Barta's bound for the XXZ model on a ring of 9 with one edge capped

For 10 spins 1/2, H = Σ (−SᵢˣSⱼˣ − SᵢʸSⱼʸ − 0.5 SᵢᶻSⱼᶻ) over 11 bonds: 1–2, 1–9, 1–10, 2–3, 2–10, 3–4, 4–5, 5–6, 6–7, 7–8, 8–9. Bound the lowest energy E with total Sᶻ = 0, and the step from E to the lowest energy with Sᶻ = 1.

Bounds are rounded outwards (lower ones down, upper ones up) unless marked “about”, and the stars' minima are rounded down. Errors and the step's range come from the printed bounds.

Every exchange element is −1/2, though the graph has odd loops, so E ≥ min Hψ/ψ for any ψ > 0 on the 252 configurations with 5 spins down. If a counts antiparallel bonds, ψ = 1 has Hψ/ψ = −1.375 − 0.25a. As a is at most 10 and averages 11×2×5×5/(10×9) = 55/9, −3.875 ≤ E ≤ −2.902.

Take ψ = tᵃ with t = 1.09. Exchanging an antiparallel bond's spins adds −½t^(the change in a) to the diagonal energy. The worst configuration at each a:
a | configurations | down spins of the worst | Hψ/ψ
10 | 2 | {1,2,4,6,8} | 1.125 − ½(4t⁻¹ + 6t⁻²) ≥ −3.235
9 | 16 | {1,3,5,7,9} | 0.875 − ½(t + 2 + t⁻¹ + 5t⁻²) ≥ −3.233
8 | 24 | {1,2,4,6,7} | 0.625 − ½(t² + t + 1 + 3t⁻¹ + 2t⁻²) ≥ −3.232
7 | 72 | {1,3,5,6,9} | 0.375 − ½(2t² + t + 2 + t⁻¹ + t⁻²) ≥ −3.238
6 | 48 | {1,2,3,6,7} | 0.125 − ½(3t² + 2t + t⁻¹) ≥ −3.206
5 | 48 | {2,3,4,7,8} | −0.125 − ½(4t² + t) ≥ −3.047
4 | 32 | {3,4,5,8,9} | −0.375 − ½(2t³ + 2t²) ≥ −2.859
3 | 4 | {2…6} | −0.625 − ½(2t² + t) ≥ −2.359
2 | 6 | {3…7} | −0.875 − ½(t³ + t²) ≥ −2.117
So E ≥ −3.238. Raising t worsens the row a = 7, and lowering it a = 10. Numerically, those values of a hold 36% and 2.4% of the true state's weight.

For comparison, a star of d bonds with Sᶻ = m has its lowest level at −Δ/4 − ½√((d+1)²/4 + (Δ² − 1)m²) if |m| ≤ (d − 1)/2, where Δ = −0.5 is the zz coupling. Its polarized states, at Δd/4, lie higher. H is half the sum of the stars of 2 and 3 bonds around every site, with the minima 0.125 − ½√(1.5² − 0.75×0.5²) and 0.125 − 4/4, so E ≥ ½(−8×0.594 − 2×0.875) = −3.251.

The eigenvector certifies −3.03796 ≤ E ≤ −3.03795. Barta's and Rayleigh's bounds, each optimized, with parameters counted after symmetry and errors relative to that upper end:
  tᵃ (1 parameter): −3.238 (6.6%) and −3.004 (1.1%)
  a factor per bond (6 parameters): −3.231 (6.4%) and −3.009 (0.95%)
  + pairs at distance 2 (12 parameters): −3.154 (3.8%) and −3.0326 (0.18%)
  + all pairs (19 parameters): −3.0451 (0.24%) and −3.03792 (<0.001%)
Rayleigh's best t is about 1.167, and at its unrounded value Barta's bound is about −3.5.

With 4 spins down, such functions give [−2.978, −2.96622]. So by them alone the step lies between −2.978 + 3.03792 = 0.05992 and −2.96622 + 3.0451 = 0.07888. That sector's eigenvector certifies [−2.96636, −2.96635], and the two eigenvectors narrow the difference to [0.07159, 0.07161].